Choosing N-representability conditions beyond P, Q and G: 5 electrons in 6 orbitals of the radical CC1[B]C1 with its C1–C2 bond stretched to 2.35 Å

The radical C₃H₆B (SMILES CC1[B]C1, with its heavy atoms numbered from the left), with its C1–C2 bond stretched from 1.51 to 2.35 Å. Bond lengths in Å: C2–H8 1.09. We keep 5 electrons in 6 localized ROHF/6-31G orbitals of the doublet, and freeze the other 24. Filled in the mean field: 1 = σ(C2–H8), 2 = σ(C1–C2). Half filled: 3 = sp(B). Empty: 4 = p(B), 5 = σ*(C1–C2), 6 = σ*(C2–H8).

H = Σ h_pq E_pq + ½ Σ (pq|rs)(E_pq E_rs − δ_qr E_ps), where E_pq = a_p†a_q + b_p†b_q, and a and b annihilate up and down electrons. Our bounds are for this finite model, defined by these rounded integrals, with h_pq = h_qp, (pq|rs) = (qp|rs) = (rs|pq) and all others zero. Repulsion integrals under 8 were replaced by their mean field. All energies are in millihartree.
h11 = −2253, h22 = −1708, h33 = −1239, h44 = −1165, h55 = −1477, h66 = −1351, h12 = −70, h14 = 31, h15 = 43, h16 = −158, h23 = −2, h24 = −42, h25 = 282, h26 = −35, h35 = 2, h36 = 1, h45 = −2, h46 = −59, h56 = 31
(11|11) = 685, (11|22) = 337, (11|33) = 227, (11|44) = 253, (11|55) = 361, (11|66) = 640, (22|22) = 459, (22|33) = 205, (22|44) = 231, (22|55) = 463, (22|66) = 336, (33|33) = 502, (33|44) = 428, (33|55) = 203, (33|66) = 224, (44|44) = 480, (44|55) = 228, (44|66) = 251, (55|55) = 503, (55|66) = 361, (66|66) = 647
(12|12) = 17, (14|14) = 8, (15|15) = 21, (16|16) = 157, (24|24) = 15, (25|25) = 154, (26|26) = 14, (34|34) = 51, (56|56) = 19
(11|14) = −46, (11|16) = 8, (11|24) = 17, (11|25) = −122, (11|26) = 25, (11|45) = −24, (11|56) = −8, (22|12) = 23, (22|15) = −22, (22|16) = 66, (22|24) = 40, (22|25) = −12, (33|14) = 14, (33|16) = 29, (33|24) = −32, (33|25) = −44, (33|45) = −10, (33|56) = 10, (44|12) = −11, (44|14) = 18, (44|15) = 10, (44|16) = 32, (44|24) = −38, (44|25) = −51, (44|26) = −11, (44|45) = −10, (44|56) = 13, (55|12) = 20, (55|14) = −10, (55|15) = −20, (55|16) = 81, (55|24) = 44, (55|46) = −8, (66|14) = −41, (66|16) = −10, (66|24) = 18, (66|25) = −124, (66|26) = 21, (66|45) = −25
(12|15) = −18, (12|16) = 15, (12|26) = 10, (12|56) = −13, (15|16) = −10, (15|26) = −11, (15|56) = 16, (16|24) = 8, (16|25) = −44, (16|26) = −10, (16|45) = −11, (16|46) = −17, (25|45) = 29, (26|56) = −15

How cheaply can we bound the energy E of the lowest doublet to within 0.07? The variational 2-RDM (two-electron reduced density matrix) lower bound, or bootstrap, is a semidefinite program. Its unknowns are the one- and two-body moments (expectation values), and it minimizes ⟨H⟩ under conditions that the true state meets. The moments that it finds, the minimizer, need not be those of any state. They can be taken real, and averaged over spin rotations. For an open shell, averaging over rotations makes the program smaller but the bound weaker. We start with the sum rules ⟨N⟩ = 5, ⟨E_pq N⟩ = 5⟨E_pq⟩ and ⟨S²⟩ = ¾, and with ⟨O†O⟩ ≥ 0 for every O that removes two electrons (the P condition), adds two (Q) or moves one (G). At each step we try further conditions, going on to larger ones, up to a limit, if none gains much. We shortlist them by their results, and from that list keep the cheapest that meets the target, or else the cheapest that gains at least two thirds as much as the best.

For orbital 1, say, n1 = E11, q1 = n1 − 1, S1 is its spin, and z1, s1 and d1 project on zero, single and double occupation. A configuration lists the number of electrons in each orbital. The upper bound comes from a trial state, here the lowest doublet eigenvector, at −5895.371. Its main configurations, with their weights rounded down, are 221000 93.0%, 201020 5.7%, 021002 0.71%, 111011 0.18%, 201110 0.11%, 001022 0.05%. Numbers are computed in floating point unless they are called proved. Proved bounds are rounded outwards. Unproved energies and gains can be off by 1 in their last digit, as we round them so that they add up. Working uses the printed numbers, an expectation value given without working uses the unrounded moments, and a 0 may be a small number rounded.

Step 1. P, Q and G give −5897.372, which leaves a gap of 2.001. We show a few of the moments, rounded, in units of 10⁻⁴. We mostly pick ones that differ a lot from the trial state's, or that a test below depends on.
moment | meaning | trial state | minimizer
d6 | σ*(C2–H8) doubly occupied | 78 | 88
z1 | σ(C2–H8) empty | 80 | 94
S1·S5 | spin correlation of σ(C2–H8) and σ*(C1–C2) | 4 | 7
S3·S5 | spin correlation of sp(B) and σ*(C1–C2) | −1 | 104
S3·S6 | spin correlation of sp(B) and σ*(C2–H8) | 0 | −104
E61² | a pair from σ(C2–H8) to σ*(C2–H8) | −1746 | −1821
E51E62 | electrons from σ(C2–H8) to σ*(C1–C2) and from σ(C1–C2) to σ*(C2–H8) | 112 | 265
Against the trial state, the minimizer changes the terms of H that move no electrons by +2.71. Among the others, it saves most on moving two electrons from σ(C2–H8) and σ(C1–C2) to σ*(C1–C2) and σ*(C2–H8) (−1.23), then a pair from σ(C2–H8) to σ*(C2–H8) (−1.17), then a pair from σ(C1–C2) to σ*(C1–C2) (−0.80).

Erdahl's T1 condition is ⟨O†O + OO†⟩ ≥ 0 for any sum O of products of three annihilators. The three-body terms cancel. T2 is like T1, but for products of a creator followed by two annihilators. The negative eigenvalues of the whole T1 matrix, over spin orbitals, add up to −867 in those units, with most weight on products of the orbitals 235 (28%), 136 (26%), 126 (8%) and 156 (7%). Those of T2 add up to −3657, led by 5†35 (9%), 6†36 (8%), 3†25 (7%) and 3†16 (6%).

To find the numbered tests, we scan thousands of simple inequalities at the minimizer, and pick a few that it breaks, favouring short ones with a large estimated gain.

(1) An odd number of electrons in sp(B) leaves a net spin. With Y = q3 and T = S3 + 2 S6, Y + 2Tz is odd, so its square is at least 1, and averaging over rotations gives 3Y² + 4T² ≥ 3.
⟨Y²⟩ = ⟨1 − s3⟩ = 10000 − 9974 = 26
⟨T²⟩ = ⟨¾ s3 + 3 s6 + 4 S3·S6⟩ = ¾(9974) + 3(17) + 4(−104) = 7115.5
⟨3Y² + 4T² − 3⟩ = 3(26) + 4(7115.5) − 30000 = −1460, which is impossible. The trial state gives 267. Mixing in 1460/1727 ≈ 85% of the trial state would repair it, so alone it can close at most that much of the gap.

(2) The spin of σ*(C1–C2) can couple to σ(C2–H8) only while that holds one electron, and S1·S5 is −¾ in a singlet and ¼ in a triplet. So S1·S5 ≤ ¼ s1.
⟨¼ s1 − S1·S5⟩ = ¼(12) − 7 = −4, which is impossible. The trial state gives 1.4.

(3) W = S1·S2 − 3 S1·S5 vanishes unless σ(C2–H8) has an unpaired electron. If only orbital 2 has one too, W ≥ −¾, and if only 5 has, W ≥ −¾. If both have, W is −½ in the quartet and ½ ± ½√13 in the doublets. So, rounding down, W ≥ −(11/8) s1.
⟨(11/8) s1 + S1·S2 − 3 S1·S5⟩ = (11/8)(12) + (−9) − 3(7) = −13.5, which is impossible. The trial state gives 5.5. So alone it can close at most 13.5/19 ≈ 71% of the gap.

T2′ extends T2 by letting each of its two squares add its own single annihilators, on any of the same orbitals, to O. Braces limit O to some orbitals. Three sets in braces give the orbitals for each of O's three factors. Doublet or quartet limits O to that spin. We can ask that a few orbitals have a positive reduced density matrix, with only the electron numbers and spins that the other orbitals can complete. Its higher moments are new unknowns, shared with any other condition on those orbitals.
A condition's cost is its number of Lagrange multipliers: one for an equation or inequality, and r(r + 1)/2 for each spin block with r rows, which makes 2034 for P, Q and G. Its least eigenvalue is that of its matrix at the current minimizer, in the moments' units, with a row for each distinct product of operators. Its gain is the rise in the bound when we add it and solve again. A density matrix has a row for each allowed state. Higher moments are chosen to make the least eigenvalue as large as possible, even where kept conditions share them.
To search for good orbitals for a type of condition, we estimate the gains of many choices, solve with up to three of the most promising, and list the best. Other candidates may just take the orbitals of a numbered test. In all we solve with 18 conditions, and list 11.
condition | cost | least eigenvalue | gain
(1) alone | 1 | – | 0.003
(3) alone | 1 | – | 0.029
density matrix of {1,5} | 15 | −2.4 | 0.040
(1) for every choice of orbitals | 30 | – | 0.003
(2) for every choice of orbitals | 30 | – | 0.077
T2 on {1,2}†{1}{5,6} | 46 | −10 | 0.170
T2′ on {1,5} | 81 | −7.3 | 0.027
density matrix of {1,2,5} | 104 | −0.88 | 0.245
density matrix of {1,5,6} | 104 | −0.81 | 0.256
quartet T1 | 210 | −28 | 0.097
T1 on {1,2,5,6} | 220 | −25 | 1.035
We keep T1 on {1,2,5,6}, and the gap falls to 0.966.

Step 2. The unit is now 10⁻⁵.
moment | meaning | trial state | minimizer
d6 | σ*(C2–H8) doubly occupied | 783 | 801
S3·S5 | spin correlation of sp(B) and σ*(C1–C2) | −6 | 841
S3·S6 | spin correlation of sp(B) and σ*(C2–H8) | 0 | −395
S5·S6 | spin correlation of σ*(C1–C2) and σ*(C2–H8) | −127 | −159
E61E52 | electrons from σ(C2–H8) to σ*(C2–H8) and from σ(C1–C2) to σ*(C1–C2) | 6748 | 7383

The negative eigenvalues of T1 add up to −5181, led by 235 (34%), 136 (14%), 126 (9%) and 256 (8%). Those of T2 add up to −20043, led by 5†35 (11%), 3†25 (9%), 3†16 (5%) and 6†36 (4%).

(4) The spin of σ*(C2–H8) can't pair fully with σ(C2–H8) and σ*(C1–C2) at once. They have spin j ≤ 1, and its product with a spin ½ is at least −(j + 1)/2. So S6·(S1 + S5) ≥ −s6.
⟨s6 + S1·S6 + S5·S6⟩ = 235 + (−92) + (−159) = −16, which is impossible. The trial state gives 16.1. So alone it can close at most 16/32.1 ≈ 50% of the gap.

We solve with 13 conditions, and list 7.
condition | cost | least eigenvalue | gain
(4) alone | 1 | – | 0.009
T2 on {1}†{2,4}{2,5} | 34 | −18 | 0.005
density matrix of {1,5,6} | 104 | −1.1 | 0.046
density matrix of {2,4,5} | 104 | −5.4 | 0.109
quartet T1 | 210 | −188 | 0.091
doublet T1 on {1,2}{5,6}{1,4,5} | 210 | −84 | 0.091
T1 on {1,2,4,5} | 220 | −64 | 0.196
We keep T1 on {1,2,4,5}, and the gap falls to 0.770.

Step 3. The unit is now 10⁻⁴.
moment | meaning | trial state | minimizer
S1·S3 | spin correlation of σ(C2–H8) and sp(B) | 0 | −39
S2·S3 | spin correlation of σ(C1–C2) and sp(B) | −1 | −22
S3·S5 | spin correlation of sp(B) and σ*(C1–C2) | −1 | 56
E52² | a pair from σ(C1–C2) to σ*(C1–C2) | −4665 | −4695
E61E52 | electrons from σ(C2–H8) to σ*(C2–H8) and from σ(C1–C2) to σ*(C1–C2) | 675 | 729

The negative eigenvalues of T1 add up to −501, led by 235 (29%), 136 (20%), 256 (9%) and 126 (8%). Those of T2 add up to −1874, led by 5†35 (9%), 3†25 (9%), 1†13 (8%) and 2†23 (7%).

We solve with 23 conditions, and list 9.
condition | cost | least eigenvalue | gain
T1 on {1,4,6} | 37 | −2.2 | 0.025
quartet T1 on {1,2,4,5,6} | 55 | −3.9 | 0.064
density matrix of {1,5,6} | 104 | −0.12 | 0.045
T2 on {2,5,6}†{6}{1,2,4} | 216 | −3.1 | 0.058
T1 on {1,2,4,6} | 220 | −3.6 | 0.100
T2′ on {2,4,5,6}†{1}{1,2,6} | 501 | −2.3 | 0.058
T1 on {2,5}{1,2,5,6}{1,4,5,6} | 510 | −9.4 | 0.183
quartet T2 on {1,2,5,6}†{1,4,5,6}{2,4,5,6} | 820 | −6.3 | 0.260
T1 on {1,2,4,5,6} | 875 | −9.6 | 0.388
We keep quartet T2 on {1,2,5,6}†{1,4,5,6}{2,4,5,6}, and the gap falls to 0.510.

Step 4.
moment | meaning | trial state | minimizer
S2·S3 | spin correlation of σ(C1–C2) and sp(B) | −1 | −41
S3·S5 | spin correlation of sp(B) and σ*(C1–C2) | −1 | 36
S3·S6 | spin correlation of sp(B) and σ*(C2–H8) | 0 | −11
E52² | a pair from σ(C1–C2) to σ*(C1–C2) | −4665 | −4680
E61E52 | electrons from σ(C2–H8) to σ*(C2–H8) and from σ(C1–C2) to σ*(C1–C2) | 675 | 716
Against the trial state, the minimizer changes the terms of H that move no electrons by +1.07. Among the others, it saves most on moving two electrons from σ(C2–H8) and σ(C1–C2) to σ*(C1–C2) and σ*(C2–H8) (−0.35), then a pair from σ(C1–C2) to σ*(C1–C2) (−0.24), then an electron from p(B) to σ*(C1–C2) (−0.16).

The negative eigenvalues of T1 add up to −394, led by 235 (25%), 136 (18%), 256 (16%) and 245 (6%). Those of T2 add up to −1309, led by 3†25 (11%), 5†35 (9%), 2†23 (8%) and 1†25 (7%).

We solve with 10 conditions, and list 5.
condition | cost | least eigenvalue | gain
quartet T1 | 210 | −18 | 0.012
doublet T1 on {1,4,6}{2,5,6}{1,2,4,5} | 666 | −2.8 | 0.137
density matrix of {1,2,5,6} | 846 | −0.09 | 0.183
T1 on {1,2,4,5,6} | 875 | −3.0 | 0.171
T2 on {1,2,4,5,6}†{5}{1,2,4,5,6} | 1245 | −2.4 | 0.038
We keep doublet T1 on {1,4,6}{2,5,6}{1,2,4,5}, and the gap falls to 0.373.

Step 5.
moment | meaning | trial state | minimizer
S2·S3 | spin correlation of σ(C1–C2) and sp(B) | −1 | −66
S3·S5 | spin correlation of sp(B) and σ*(C1–C2) | −1 | 73
S3·S6 | spin correlation of sp(B) and σ*(C2–H8) | 0 | −16
E52² | a pair from σ(C1–C2) to σ*(C1–C2) | −4665 | −4677
E61E52 | electrons from σ(C2–H8) to σ*(C2–H8) and from σ(C1–C2) to σ*(C1–C2) | 675 | 702

The negative eigenvalues of T1 add up to −386, led by 235 (42%), 136 (16%), 126 (9%) and 256 (6%). Those of T2 add up to −1300, led by 5†35 (16%), 3†25 (15%), 2†23 (11%) and 3†16 (5%).

We solve with 16 conditions, and list 8.
condition | cost | least eigenvalue | gain
quartet T1 | 210 | −16 | 0.012
doublet T1 on {1,3}{1,2,5}{3,5,6} | 351 | −76 | 0.004
T2′ on {2,3,5} | 606 | −86 | 0.002
density matrix of {1,2,5,6} | 846 | −0.07 | 0.100
T2 on {2,3,5,6}†{3,4}{2,3,4,5} | 1386 | −94 | 0.003
density matrices of {1,2,5,6} and {2,3,4,5} | 1692 | −2.8 | 0.196
all of T1 | 2695 | −90 | 0.104
T2′ on {1,2,3,5,6}†{2,3}{2,3,4,5} | 2953 | −98 | 0.006
We keep the density matrices of {1,2,5,6} and {2,3,4,5}, and the gap falls to 0.177.

Step 6. The unit is now 10⁻⁵.
moment | meaning | trial state | minimizer
S1·S3 | spin correlation of σ(C2–H8) and sp(B) | −1 | 287
S3·S5 | spin correlation of sp(B) and σ*(C1–C2) | −6 | −79
S3·S6 | spin correlation of sp(B) and σ*(C2–H8) | 0 | −203
E61² | a pair from σ(C2–H8) to σ*(C2–H8) | −17464 | −17515
E61E52 | electrons from σ(C2–H8) to σ*(C2–H8) and from σ(C1–C2) to σ*(C1–C2) | 6748 | 6858

The negative eigenvalues of T1 add up to −3494, led by 136 (30%), 235 (22%), 256 (14%) and 156 (5%).

We solve with 5 conditions, and list 3.
condition | cost | least eigenvalue | gain
doublet T1 on {1,2,3,5,6} | 820 | −407 | 0.006
density matrix of {1,2,4,5} | 846 | −0.38 | 0.072
all of T1 | 2695 | −438 | 0.052
We keep the density matrix of {1,2,4,5}, and the gap falls to 0.105.

Step 7.
moment | meaning | trial state | minimizer
S1·S3 | spin correlation of σ(C2–H8) and sp(B) | −1 | 171
S3·S5 | spin correlation of sp(B) and σ*(C1–C2) | −6 | −85
S3·S6 | spin correlation of sp(B) and σ*(C2–H8) | 0 | −106
E61² | a pair from σ(C2–H8) to σ*(C2–H8) | −17464 | −17511
E61E52 | electrons from σ(C2–H8) to σ*(C2–H8) and from σ(C1–C2) to σ*(C1–C2) | 6748 | 6860
Against the trial state, the minimizer changes the terms of H that move no electrons by +0.260. Among the others, it saves most on moving two electrons from σ(C2–H8) and σ(C1–C2) to σ*(C1–C2) and σ*(C2–H8) (−0.092), then a pair from σ(C2–H8) to σ*(C2–H8) (−0.073), then two electrons from σ(C2–H8) and σ(C1–C2) to p(B) and σ*(C2–H8) (−0.041).

The negative eigenvalues of T1 add up to −2117, led by 136 (22%), 235 (18%), 125 (15%) and 256 (10%). Those of T2 add up to −8201, led by 3†16 (8%), 3†25 (8%), 5†35 (7%) and 1†13 (6%).

We solve with 12 conditions, and list 7.
condition | cost | least eigenvalue | gain
T2′ on {2,3,6} | 606 | −38 | 0.000
all of T1 | 2695 | −292 | 0.026
T2 on {1,2,5,6}†{1,2,5}{3,5,6} | 2874 | −248 | 0.006
T2′ on {1,3,5,6} | 2928 | −299 | 0.001
T2 on {1,2,3,5,6}†{1,2}{2,3,5,6} | 3480 | −247 | 0.005
T2′ on {1,2,4,5,6} | 10455 | −21 | 0.076
T2 on {1,2,3,5,6}†{1,2,4,5}{2,3,5,6} | 12015 | −307 | 0.025
We keep T2′ on {1,2,4,5,6}, and the gap falls to 0.029.

These seven additions cost 14919, and meet the target. Leaving out each addition in turn would lose 0.000, 0.000, 0.000, 0.000, 0.077, 0.026 and 0.076. So the density matrix of {1,2,4,5}, the costliest that the target can spare, could now be dropped, which would save 846 and leave a gap of 0.055. For comparison, P, Q and G would leave 0.303 with all of T1 at a cost of 2695, or 0.032 with all of T2′ at a cost of 30201.

For the member of the multiplet with Sz = S, which S₊ annihilates, instead of the average over rotations, P, Q and G alone would cost 5772 and leave an energy gap of 1.778.

For the conditions that we kept, the Lagrange multipliers write H as a constant plus terms with nonnegative expectation values (a sum-of-squares certificate, too long to print). Rounding them and the trial state, checking in exact arithmetic and rounding the result outwards proves −5895.400 ≤ E ≤ −5895.370.
Evaluating the certificate in the trial state shows where the remaining gap is, rounded so as to add up: 0.001 in P, 0.011 in G, 0.001 in doublet T1 on {1,4,6}{2,5,6}{1,2,4,5}, 0.008 in the density matrices of {1,2,5,6} and {2,3,4,5}, 0.001 in the density matrix of {1,2,4,5} and 0.007 in T2′ on {1,2,4,5,6}. The other conditions have under 0.001 each.